24 free fermions in a polyomino of 15 squares

· A B C ·
· D E F ·
G H I J ·
K L M N O

A to O are unit squares. Spinless fermions fill the lowest 24 levels λₙ of the continuum −∇² in their union, which has hard walls. Bound each level and the total energy. Which level is sin πx sin πy?

Bounds are rounded outwards (lower ones down, upper ones up). Gaps and percentages come from the printed bounds.

With area 15, the Li–Yau bound on the sum is 2π×24²/15 ≥ 241.2. Cutting the region into rectangles, and freeing each side that isn't entirely wall, lowers every level. A rectangle's levels are π² times the sum of (half-waves/length)² along x and y:

piece | size | hard on | levels/π²
ABCDEF | 3×2 | left, right, top | (1/3)² + (1/4)² = 25/144; (2/3)² + (1/4)² = 73/144; (1/3)² + (3/4)² = 97/144; (2/3)² + (3/4)² = 145/144; 1 + (1/4)² = 17/16; 1 + (3/4)² = 25/16; (1/3)² + (5/4)² = 241/144; (4/3)² + (1/4)² = 265/144; (2/3)² + (5/4)² = 289/144; too high: (4/3)² + (3/4)² = 337/144
GHIJKLMN | 4×2 | left, bottom | (1/8)² + (1/4)² = 5/64; (3/8)² + (1/4)² = 13/64; (5/8)² + (1/4)² = 29/64; (1/8)² + (3/4)² = 37/64; (3/8)² + (3/4)² = 45/64; (7/8)² + (1/4)² = 53/64; (5/8)² + (3/4)² = 61/64; (7/8)² + (3/4)² = 85/64; (9/8)² + (1/4)² = 85/64; (1/8)² + (5/4)² = 101/64; (3/8)² + (5/4)² = 109/64; (9/8)² + (3/4)² = 117/64; (5/8)² + (5/4)² = 125/64; (11/8)² + (1/4)² = 125/64; too high: (7/8)² + (5/4)² = 149/64
O | 1×1 | right, bottom, top | (1/2)² + 1 = 5/4; too high: (3/2)² + 1 = 13/4

Hard partitions raise every level:

piece | size | levels/π²
ABCDEFHIJLMN | 3×4 | (1/3)² + (1/4)² = 25/144; (1/3)² + (1/2)² = 13/36; (2/3)² + (1/4)² = 73/144; (1/3)² + (3/4)² = 97/144; (2/3)² + (1/2)² = 25/36; (2/3)² + (3/4)² = 145/144; 1 + (1/4)² = 17/16; (1/3)² + 1 = 10/9; 1 + (1/2)² = 5/4; (2/3)² + 1 = 13/9; 1 + (3/4)² = 25/16; (1/3)² + (5/4)² = 241/144; (4/3)² + (1/4)² = 265/144; 1 + 1 = 2; (2/3)² + (5/4)² = 289/144; (4/3)² + (1/2)² = 73/36; (4/3)² + (3/4)² = 337/144; (1/3)² + (3/2)² = 85/36; 1 + (5/4)² = 41/16; (2/3)² + (3/2)² = 97/36; (4/3)² + 1 = 25/9; too high: (5/3)² + (1/4)² = 409/144
GK | 1×2 | 1 + (1/2)² = 5/4; 1 + 1 = 2; too high: 1 + (3/2)² = 13/4
O | 1×1 | 1 + 1 = 2; too high: 1 + 2² = 5

Crouzeix–Raviart levels μₙ on triangles of diameter at most h give 1/λₙ ≤ 1/μₙ + (0.1893h)² (Liu). This proves λ₂₆ ≥ 27.1, which lets the Lehmann–Goerisch method turn 25 piecewise polynomial Ritz functions into lower bounds. Level by level, there are four lower bounds and two upper ones:

n | ≥ cut | ≥ enclosing 5×4 box | ≥ Liu | ≥ Lehmann | ≤ Ritz | ≤ partitioned
1 | 0.77 | 1.01 | 1.56 | 1.57151 | 1.57152 | 1.72
2 | 1.71 | 2.19 | 3.24 | 3.24910 | 3.24911 | 3.57
3 | 2.00 | 2.86 | 4.12 | 4.14374 | 4.14375 | 5.01
4 | 4.47 | 4.04 | 5.76 | 5.77413 | 5.77414 | 6.65
5 | 5.00 | 4.16 | 6.47 | 6.50127 | 6.50128 | 6.86
6 | 5.70 | 5.94 | 7.44 | 7.47144 | 7.47145 | 9.94
7 | 6.64 | 6.02 | 9.07 | 9.12054 | 9.12056 | 10.49
8 | 6.93 | 6.93 | 10.47 | 10.52805 | 10.52807 | 10.97
9 | 8.17 | 7.13 | 10.61 | 10.66596 | 10.66597 | 12.34
10 | 9.40 | 8.78 | 11.63 | 11.70640 | 11.70643 | 12.34
11 | 9.93 | 9.10 | 12.55 | 12.62320 | 12.62322 | 14.26
12 | 10.48 | 10.26 | 13.26 | 13.34308 | 13.34309 | 15.43
13 | 12.33 | 10.48 | 15.31 | 15.40309 | 15.40311 | 16.52
14 | 13.10 | 11.44 | 15.74 | 15.84399 | 15.84401 | 18.17
15 | 13.10 | 11.86 | 16.38 | 16.51181 | 16.51183 | 19.74
16 | 15.42 | 12.33 | 17.31 | 17.45594 | 17.45597 | 19.74
17 | 15.57 | 13.42 | 18.97 | 19.13596 | 19.13601 | 19.74
18 | 16.51 | 14.82 | 19.44 | 19.60354 | 19.60360 | 19.81
19 | 16.80 | 15.42 | 19.60 | 19.73920 | 19.73921 | 20.02
20 | 18.04 | 15.81 | 21.79 | 21.99714 | 21.99730 | 23.10
21 | 18.16 | 16.18 | 22.80 | 23.04943 | 23.04957 | 23.31
22 | 19.27 | 16.67 | 23.30 | 23.56368 | 23.56394 | 25.30
23 | 19.27 | 17.00 | 23.82 | 24.05511 | 24.05555 | 26.60
24 | 19.80 | 18.97 | 25.30 | 25.56638 | 25.56744 | 27.42

Below, bracketing sums the cut and partitioned columns, and the finer Liu row and the last row sum theirs. The other rows are separate runs. Rows with a polynomial degree use Lehmann–Goerisch and Ritz, on meshes that are plain or graded towards the re-entrant corners. Liu's totals are compared with the last upper bound.

method | size | total ≥ | total ≤ | gap/upper | time
bracketing | 3 and 3 pieces | 268 | 370 | 28% | –
Liu, h = 0.35 | 684 edges | 303.0 | – | 11% | 0.1 s
Liu, h = 0.088 | 11376 edges | 335.9 | – | 0.81% | 2.8 s
degree 2 | 205 functions | no bound, as Ritz value 25 is 27.78 | 349.5 | – | 20 ms
degree 3 | 487 functions | 334.6 | 339.2 | 1.4% | 60 ms
degree 3, graded | 691 functions | 335.6 | 339.0 | 1.0% | 80 ms
degree 5, graded | 2571 functions | 338.6236 | 338.6262 | 0.00077% | 0.3 s

The function sin πx sin πy vanishes on every grid line, so 2π² = 19.739… is an exact level. Only the enclosure of λ₁₉ contains it, so it is that level, and simple. It has 15 nodal domains, where Courant's theorem allows 19.